18 spin-polarized electrons on Haldane's sphere at 2l = 37 with Coulomb repulsion in graphene's n = 1 level

N = 18 spin-polarized electrons share the 38 orbitals of one Landau level on a sphere, a finite shell with l = 37/2. That is the value 2l = (7/3) N − 5 of Jain's ν = 3/7 state. With n_m the number of pairs of angular momentum 2l − m (m odd), and Haldane's pseudopotentials V_m as coefficients,
H = 0.5193 n₁ + 0.3143 n₃ + 0.2439 n₅ + 0.2086 n₇ + 0.1865 n₉ + 0.1712 n₁₁ + 0.16 n₁₃ + 0.1514 n₁₅ + 0.1446 n₁₇ + 0.1392 n₁₉ + 0.1348 n₂₁ + 0.1313 n₂₃ + 0.1284 n₂₅ + 0.1261 n₂₇ + 0.1243 n₂₉ + 0.1229 n₃₁ + 0.1219 n₃₃ + 0.1213 n₃₅ + 0.1211 n₃₇.
These are the rounded values for 1/r (in units of e²/εℓ) in graphene's n = 1 level (equal parts of n = 0 and n = 1), with r the chord in magnetic lengths ℓ and radius √18. There is no neutralizing background. Bound the ground-state energy E.

Bounds are rounded outwards (lower ones down, upper ones up), and the certificate's constant down. Gaps come from the printed numbers, and the shares of the excess are rounded to sum to 100%.

The 19 numbers n_m ≥ 0 sum to 153. Spread evenly over the pair states they give 33.355, the mean energy of all 3.4×10¹⁰ states. The occupations 00111110000000011111111000000001111100 of the L_z orbitals give E ≤ 31.653. An unrestricted determinant (0.8 s) gives E ≤ 31.446. Gaps to the best upper bound are given as shares of the 1.909 gained below that mean.

Minimizing ⟨H⟩ over mean n_m, under conditions that every state obeys, bounds E from below. The rank-k density multipole has the square G_k = 18 + 2 Σ R_k(m) n_m ≥ 0, where the 6j symbol in R_k(m) = 38(−1)^m{37/2 37/2 37−m; 37/2 37/2 k} makes it a polynomial in x = (37 − m)(38 − m)/721.5 − 1: R₁ = x, R₂ = (1443 x² + 2 x − 481)/960.
With G₁ alone, the minimum 25.808 has n₁₁ ≈ 118.59 and n₁₃ = 585/17, where R₁ ≈ −0.027, −0.168 and G₁ = 0. Dually, with rounded multipliers, every V_m ≥ 0.1733 + 0.0792 R₁, and Σ R_k n_m ≥ −9, so E ≥ 153·0.1733 − 9·0.0792 ≥ 25.802.
With G₁ and G₂ alone, the minimum 27.969 has n₇ ≈ 85.21, n₉ ≈ 30.36 and n₃₇ ≈ 37.43, where R₂ ≈ −0.375, −0.477, 1.000 and G₁ = G₂ = 0. Dually, again with rounded multipliers, every V_m ≥ 0.1916 + 0.1103 R₁ + 0.0398 R₂, so E ≥ 153·0.1916 − 9·0.1501 ≥ 27.963.
With G₁, …, G₃ alone, the minimum 29.321 has n₃ ≈ 1.65, n₅ ≈ 76.58, n₁₉ ≈ 10.34 and n₂₁ ≈ 64.43, where R₃ ≈ −0.288, −0.449, 0.427, 0.333 and G₁ = G₂ = G₃ = 0.
With G₁, …, G₄ alone, the minimum 30.032 has n₃ ≈ 25.16, n₅ ≈ 38.46, n₁₅ ≈ 27.39, n₁₇ ≈ 46.38 and n₃₇ ≈ 15.61, where R₄ ≈ −0.435, −0.241, 0.081, −0.142, 1.000 and G₁ = G₂ = G₃ = G₄ = 0.
Each row gives the bound, and the multipole that its minimum violates most, both from unrounded n_m.
conditions | E ≥ | gap | worst multipole | time
G_k, k ≤ 1 | 25.808 | 295% | G₂ = −132 | 1 ms
G_k, k ≤ 2 | 27.969 | 182% | G₃ = −133 | 2 ms
G_k, k ≤ 3 | 29.321 | 111% | G₄ = −82 | 3 ms
G_k, k ≤ 4 | 30.032 | 74% | G₅ = −59 | 3 ms
G_k, k ≤ 5 | 30.247 | 63% | G₆ = −21 | 5 ms
G_k, k ≤ 6 | 30.279 | 61% | G₂₈ = −16 | 6 ms
G_k, k ≤ 8 | 30.279 | 61% | G₂₈ = −16 | 6 ms
G_k, k ≤ 10 | 30.279 | 61% | G₂₈ = −16 | 7 ms
G_k, k ≤ 12 | 30.279 | 61% | G₂₈ = −16 | 9 ms
G_k, k ≤ 16 | 30.290 | 61% | G₂₇ = −11 | 20 ms
G_k, k ≤ 20 | 30.294 | 60% | G₂₆ = −8.7 | 50 ms
G_k, k ≤ 28 | 30.295 | 60% | G₂₉ = −2.6 | 0.1 s
G_k, k ≤ 37 | 30.296 | 60% | all ≥ 0 | 0.1 s
Onsager's choice, subtracting the potential's own multipole expansion, gives 30.163 (gap 67%).

A rounded certificate for the full linear program subtracts
0.10425 G₁ + 0.08131 G₂ + 0.05436 G₃ + 0.02974 G₄ + 0.01205 G₅ + 0.00266 G₆ + 0.00155 G₁₂ + 0.00431 G₁₃ + 0.00662 G₁₄ + 0.00691 G₁₅ + 0.00552 G₁₆ + 0.00285 G₁₇ + 0.00038 G₁₈ + 0.0002 G₂₆ + 0.00009 G₂₉
from H, leaving the constant −5.630400 and pair energies ≥ 0.234780. So E ≥ 153·0.234780 − 5.630400 ≥ 30.290. The best trial state's excess of 1.156 over that sits, by unrounded values, in G₃ (22%), G₂ (18%), G₄ (18%), G₅ (10%), G₁ (8%) and G₁₄ (5%), with the other 19% in smaller terms. The unrounded certificate, which isn't printed, proves the stronger 30.296.

For cubic O, O†O + OO† has no three-body part, so it constrains the n_m too. Its positivity for O = a†a†a† (T1: 51 blocks up to 6×6, 0.2 s) gives 30.620 (gap 43%). Adding O = a†a†a (T2: 55 blocks up to 19×19, 0.6 s) gives 30.809 (gap 33%). In all, 30.809 ≤ E ≤ 31.446, with the lower bound from the run with T2, whose own certificate isn't printed.

The mean n_m for m ≤ 19 at each optimum, and the structure factor from all the unrounded n_m (uncertified):
m | x | spread evenly | linear program | + T1, T2 | best trial
1 | 0.85 | 15.89 | 0.11 | 4.93 | 8.68
3 | 0.65 | 15.02 | 37.70 | 25.05 | 19.54
5 | 0.46 | 14.15 | 9.14 | 15.37 | 16.00
7 | 0.29 | 13.28 | 0 | 9.01 | 10.76
9 | 0.13 | 12.41 | 17.61 | 10.42 | 10.88
11 | −0.03 | 11.53 | 12.56 | 13.43 | 12.83
13 | −0.17 | 10.66 | 21.75 | 13.78 | 13.13
15 | −0.30 | 9.79 | 3.59 | 11.63 | 11.30
17 | −0.42 | 8.92 | 12.67 | 8.63 | 8.68
19 | −0.53 | 8.05 | 0 | 6.52 | 6.82
G_k/18 for k = 1, …, 12, linear program: 0, 0, 0, 0, 0, 0, 2.59, 2.86, 1.53, 1.10, 0.18, 0.
+ T1, T2: 0.00, 0.03, 0.09, 0.19, 0.33, 0.69, 2.00, 1.39, 1.07, 0.81, 0.61, 0.46.
Best trial: 0.05, 0.14, 0.26, 0.39, 0.50, 0.64, 1.51, 0.99, 0.76, 0.72, 0.63, 0.57.

Adding ⟨H⟩ ≤ 31.446 and extremizing each quantity proves that every ground state has 4.83 ≤ ⟨n₁⟩ ≤ 11.57, 7.36 ≤ ⟨n₃⟩ ≤ 27.01, 2.14 ≤ ⟨G₇⟩ ≤ 46.54 and G₁ ≤ 6.38. As L(L + 1) = 360.75 G₁, its angular momentum is L ≤ 47, out of a possible 180.